Temple and Lehmann bounds for a string-breaking potential for bottom–charm mesons in the s wave

In the continuum in three dimensions, H = −0.4∇² + V(r), in GeV and GeV⁻¹, for a reduced mass of 1.25, with V(r) = −0.5/r + (1 − e^(−0.2r)). Bound the lowest level E with ℓ = 0, using N-term polynomials in r times r e^(−0.9r) or in r² times r e^(−0.25r²) as reduced radial functions. Errors are relative to the binding energy below V(∞) = 1.

Bounds are rounded outwards (lower ones down, upper ones up), and Temple's parameter ρ is rounded down. Errors and the gap come from the printed numbers.

Temple's bound, E ≥ ⟨H⟩ − σ²/(ρ − ⟨H⟩) with σ² = ⟨H²⟩ − ⟨H⟩², follows from (H − E)(H − ρ) ≥ 0. It needs a ρ above ⟨H⟩ and no higher than the rest of this sector's spectrum. Interval arithmetic shows V ≥ 0.7038 − 1.276/r. That Coulomb potential, a constant plus 0.4[−b/r] with b = 3.19, adds 0.4[−b²/(2n + 2)²] to that constant for n nodes. It therefore has its second level at 0.7038 + 0.4[−(3.19/4)²] ≈ 0.4494, so take ρ = 0.44. For reference, node counting gives 0.138749936 < E < 0.138749937. The tables give the N-term Ritz upper bound, that state's variance and Temple bound, and Lehmann's lower bound. Brackets give errors from the middle of the node count's interval.

For u = r e^(−0.9r), Hu/u = 0.22/r + 0.676 − e^(−0.2r). ⟨1/r⟩ = 0.9 and ⟨e^(−0.2r)⟩ = 0.729, so ⟨H⟩ ≈ 0.145000. The square is 0.0484/r² + 0.29744/r + 0.456976 − 0.44e^(−0.2r)/r − 1.352e^(−0.2r) + e^(−0.4r), so ⟨H²⟩ ≈ 0.078408 + 0.267696 + 0.456976 − 0.320760 − 0.985608 + 0.547708 ≈ 0.044420 and σ² ≈ 0.023395. Temple subtracts 0.023395/0.29500 ≈ 0.07931.
With u normalized and ru added, the matrices of 1, H and H² are S ≈ [[1, 1.66667], [1.66667, 3.7037]], H ≈ [[0.145, 0.253167], [0.253167, 1.08337]] and G ≈ [[0.0444205, −0.0339101], [−0.0339101, 0.807588]]. From the unrounded entries, Ritz's equation is λ² − 0.838640λ + 0.100435 ≈ 0. Lehmann's bound, the best Temple bound in the span, is the root below ρ of det(G − ρH − λ(H − ρS)), here λ² − 3.26407λ + 0.396549 ≈ 0.
N | Ritz | its σ² | its Temple bound | Lehmann
1 | 0.1450 (0.73%) | 0.0234 | 0.065 (8.6%) | 0.065 (8.6%)
2 | 0.1448 (0.70%) | 0.0289 | 0.046 (11%) | 0.126 (1.5%)
3 | 0.13967 (0.11%) | 0.00310 | 0.1293 (1.1%) | 0.1368 (0.23%)
4 | 0.138775 (0.0029%) | 0.0000831 | 0.13849 (0.030%) | 0.13860 (0.017%)
6 | 0.1387551 (0.00060%) | 0.0000655 | 0.13853 (0.026%) | 0.138716 (0.0039%)
8 | 0.138749962 (3.0×10⁻⁶%) | 6.71×10⁻⁸ | 0.13874973 (0.000024%) | 0.13874977 (0.000019%)
At N = 8 (90 ms), the Ritz state's innermost 1% of probability carries 41% of σ², and its outermost 1% carries 32%. The node count's ρ = 0.573 would take Lehmann's bound to 0.13874983 (0.000012%).

For u = r e^(−0.25r²), Hu/u = −0.5/r + 1.6 − 0.1r² − e^(−0.2r). ⟨1/r⟩ = √2/√π ≈ 0.797885, ⟨r²⟩ = 3 and ⟨e^(−0.2r)⟩ ≈ 0.733242, so ⟨H⟩ ≈ 0.167816. The square is 0.25/r² − 1.6/r + 2.56 + 0.1r − 0.32r² + 0.01r⁴ + e^(−0.2r)/r − 3.2e^(−0.2r) + 0.2r²e^(−0.2r) + e^(−0.4r), so ⟨H²⟩ ≈ 0.2500000 − 1.2766153 + 2.5600000 + 0.1595769 − 0.9600000 + 0.1500000 + 0.6261886 − 2.3463740 + 0.3957160 + 0.5468492 ≈ 0.105341 and σ² ≈ 0.077179. Temple subtracts 0.077179/0.27218 ≈ 0.2836.
Adding r²u gives S ≈ [[1, 3], [3, 15]], H ≈ [[0.167816, 0.523536], [0.523536, 6.021]] and G ≈ [[0.105341, 0.201546], [0.201546, 4.28159]]. From the unrounded entries, Ritz's equation is λ² − 0.899504λ + 0.122722 ≈ 0. Lehmann's is λ² − 1.06643λ − 0.106118 ≈ 0.
N | Ritz | its σ² | its Temple bound | Lehmann
1 | 0.168 (3.4%) | 0.0772 | −0.116 (30%) | −0.116 (30%)
2 | 0.168 (3.4%) | 0.0787 | −0.122 (30%) | −0.092 (27%)
3 | 0.151 (1.4%) | 0.0680 | −0.085 (26%) | −0.020 (18%)
4 | 0.1487 (1.2%) | 0.0683 | −0.086 (26%) | −0.019 (18%)
6 | 0.1444 (0.66%) | 0.0629 | −0.069 (24%) | 0.001 (16%)
8 | 0.1426 (0.45%) | 0.0587 | −0.055 (22%) | 0.010 (15%)
At N = 8 (2.0 s), the Ritz state's innermost 1% of probability carries 82% of σ², and its outermost 1% carries 1%.

With ρ = 0.44, the tables give at best 0.13874977 ≤ E ≤ 0.138749962, a gap of 0.000022%.